Frustrating spins 1/2 on a polyhedron of 12 triangles and 3 quadrilaterals

All 11 sites have spin s = 1/2. H = Σ J Sᵢ·Sⱼ over 24 bonds:
J = 1 on the path 4–5–…–8, 1–2, 1–5, 1–10, 2–3, 2–4, 2–8, 3–7, 4–7, 5–11, 7–9, 7–11, 8–10, 9–10, 10–11
J = x on 3–4, 3–8, 4–6, 6–11, 8–9, 9–11
As x rises from 0, bound the first point x* at which the ground state's total spin changes.

Bounds are rounded outwards (lower ones down, upper ones up), and the intercepts and slopes of the states' lines are rounded up. Percentages come from the printed bounds.

Write H = A + xB. For x ≤ 0, Lieb–Mattis applies to the sublattices {1,3,4,6,8,9,11} and {2,5,7,10}, of spins 7×1/2 = 7/2 and 4×1/2 = 2, so S = 3/2. Let E be the lowest energy with S = 3/2, and F that of the other 5 sectors. Certified diagonalization (<0.1 s) gives, at x = 0:
S | multiplets | energy ≥ | slope ⟨B⟩ ≤
1/2 | 132 | −5.400 | 0.601
3/2 | 165 | −6.295 | 1.425
5/2 | 110 | −4.642 | 1.420
7/2 | 44 | −2.351 | 1.446
9/2 | 10 | 0.650 | 1.480
The one sector left out has energy ≥ 4.499.

Split B into solvable pieces, with S(…) summing spins:
  S₄·S(3,6) ≥ −(1/2)×(1 + 1) = −1; likewise S₈·S(3,9) and S₁₁·S(6,9)
So B ≥ −3×1 = −3. By Weyl, F ≥ −5.4 − 3x while E's state at x = 0 gives E ≤ −6.294 + 1.425x, so x* ≥ 0.894/4.425 ≥ 0.202.

E and F are concave, so they lie above their chords and below their states' lines ⟨A⟩ + x⟨B⟩. The spin holds while one of E's lines is under F's chords, and has changed once one of F's lines is under E's chords. A coarse scan first finds the spin changed at x = 1, so start there.
x = 1: E ≥ −5.06 with line −4.695 − 0.364x, and F ≥ −5.781 (S = 1/2) with line −4.376 − 1.403x.
  −6.294 + 1.425x minus F's chord is −0.894 at 0 and 0.912 at 1, so x* ≥ 1×0.894/1.806 ≥ 0.49.
  −4.376 − 1.403x minus E's chord is 1.919 at 0 and −0.719 at 1, so x* ≤ 1×1.919/2.638 ≤ 0.73.
x = 0.6: E ≥ −5.456 with line −6.262 + 1.345x, and F ≥ −5.388 (S = 1/2) with line −4.962 − 0.707x.
  [0, 0.6] is safe: at worst, at 0.6, −5.455 < −5.388.
  −6.262 + 1.345x minus F's chord is −0.067 at 0.6 and 0.864 at 1, so x* ≥ 0.6 + 0.4×0.067/0.931 ≥ 0.628.
  −4.962 − 0.707x minus E's chord is 0.0698 at 0.6 and −0.609 at 1, so x* ≤ 0.6 + 0.4×0.0698/0.6788 ≤ 0.642.
x = 0.65: E ≥ −5.389 with line −6.2493 + 1.3238x, and F ≥ −5.4235 (S = 1/2) with line −4.9364 − 0.7493x.
  −6.2493 + 1.3238x minus F's chord is −0.06702 at 0.6 and 0.03467 at 0.65, so x* ≥ 0.6 + 0.05×0.06702/0.10169 ≥ 0.6329.
  −4.9364 − 0.7493x minus E's chord is 0.07002 at 0.6 and −0.034445 at 0.65, so x* ≤ 0.6 + 0.05×0.07002/0.104465 ≤ 0.6336.

So 0.6329 ≤ x* ≤ 0.6336. The width is 0.11% of the lower end, and Weyl's bound reached 32% of that end. To first order in x, S = 1/2 would cross at (−5.4 + 6.295)/(1.425 − 0.601) ≈ 1.09. Classical spins start to cant near 0.583. Further diagonalization finds a ground state with S = 1/2 at x = 0.635, 1, 1.5, 2, 3, 5 and 10.